An exciton in a square quantum well in a magnetic field

An electron and a hole with m_h/m_e = 1.5 lie between hard walls at z = 0 and 0.125. With p their relative momentum in the plane and r their distance, H = ½(p + A)² − 0.3∂²/∂z_e² − 0.2∂²/∂z_h² − 1/r, and A = (−y, x), in effective atomic units. In the continuum, enclose E, the lowest level with L_z = 0 that is even about the midplane, measured from 32π² + 1.

Bounds are rounded outwards (lower ones down, upper ones up), with the costs Δ rounded down, and θ and the lowest K up. Percentages come from the printed bounds, and the one after “at most” is rounded up.

With ρ the distance in the plane, 1/r ≤ 1/ρ, and dropping the diamagnetic term gives the two-dimensional level n = 1/2, E ≥ −2 − 1, the last term being B(L_z − 1)/2.

Subband n is sin(nπz/0.125). The next six pairs of electron and hole subbands of even parity, (2, 2), (1, 3), (3, 1), (2, 4), (3, 3) and (1, 5), cost 3, 16/5, 24/5, 39/5, 8 and 48/5 times 32π² more than the lowest, or at least Δ = 947, 1010, 1515, 2463, 2526 and 3031. Hydrogen's ground state and the diamagnetic inequality give ⟨1/r⟩ ≤ √(2⟨K⟩) for the whole kinetic energy K. The ratio of that bound to K's excess over the threshold falls as K grows. So in the higher subbands it is greatest at their lowest K, about 1265, where it's √2530/947 ≤ θ = 0.054. So 0.946Δ is left after the attraction. Let V(ρ) be the elements of 1/r from the lowest subband, with V₁ the diagonal one. Keeping that subband alone, the planar well of depth V₁ bounds E from above. Completing a square with each higher subband's remaining cost gives the deeper well W = V₁ + ΣV²/(0.946Δ), which bounds it from below. The table shows three of the V. Its W sums five, unrounded, and charges the rest of the variance to the sixth Δ.
ρ | 1/ρ | V₁ | V to (2, 2) | V to (1, 3) | V to (3, 1) | variance of 1/r | W | 0.99/ρ − 0.02 + 0.5ρ²
0.005 | 200 | 64.1 | 26 | −13 | −13 | 2600 | 65.8 | 198
0.009 | 111 | 50.6 | 17 | −9.1 | −9.1 | 870 | 51.2 | 110
0.02 | 50.0 | 33.4 | 7.8 | −4.3 | −4.3 | 130 | 33.5 | 49.5
0.03 | 33.3 | 25.7 | 4.5 | −2.5 | −2.5 | 38 | 25.7 | 33.0
0.06 | 16.7 | 15.1 | 1.3 | −0.72 | −0.72 | 2.7 | 15.1 | 16.5
0.1 | 10.0 | 9.57 | 0.38 | −0.22 | −0.22 | 0.25 | 9.57 | 9.89
0.2 | 5.00 | 4.94 | 0.058 | −0.034 | −0.034 | 0.0058 | 4.94 | 4.95
0.4 | 2.50 | 2.49 | 0.0078 | −0.0045 | −0.0045 | 1.0e-4 | 2.49 | 2.54
0.7 | 1.43 | 1.43 | 0.0015 | −8.6e-4 | −8.6e-4 | 3.7e-6 | 1.43 | 1.64
1 | 1.00 | 0.999 | 5.1e-4 | −3.0e-4 | −3.0e-4 | 4.4e-7 | 0.999 | 1.47
The last column is proved to exceed W, so E ≥ −1 + 0.02 − 0.99²/(2·0.5²) ≥ −2.95. The mean squared separation along z is (1/64)·(1/6 − 1/π²) ≈ 0.001021, so far out V₁ ≈ 1/ρ − 5.11e-4/ρ³.

Fine staircases put V₁'s level between −2.52310 and −2.52067, so E ≤ −2.52067. All the V² add up to the variance of 1/r in the lowest subband, so W's sum can stop after a few terms, with the remainder charged to the next Δ:
terms | next Δ | lower | gap/binding | seconds
0 | 947 | −2.52621 | 0.22% | 0.4
1 | 1010 | −2.52607 | 0.21% | 0.5
2 | 1515 | −2.52545 | 0.19% | 0.5
3 | 2463 | −2.52503 | 0.17% | 0.4
5 | 3031 | −2.52494 | 0.17% | 0.4
So one subband misses at most 0.17% of the binding energy, which is taken at the upper bound. The staircases' own error is 57% of the last gap.

The one-subband state has ⟨ρ⟩ ≈ 0.493 and ⟨V₁⟩ ≈ 3.49, and ⟨V²⟩/Δ is 0.78/947 ≈ 8.2e-4 for (2, 2), 0.22/1010 ≈ 2.2e-4 for (1, 3), 0.22/1515 ≈ 1.5e-4 for (3, 1), 0.076/2463 ≈ 3.1e-5 for (2, 4) and 0.31/2526 ≈ 1.2e-4 for (3, 3) (uncertified).

Scaling the width, with each E measured from its own subband:
width | θ | lower | upper | gap/binding
0.0375 | 0.016 | −2.72094 | −2.71941 | 0.056%
0.075 | 0.032 | −2.62795 | −2.62537 | 0.098%
0.1 | 0.043 | −2.57399 | −2.57061 | 0.13%
0.125 | 0.054 | −2.52494 | −2.52067 | 0.17%
0.15 | 0.064 | −2.47992 | −2.47469 | 0.21%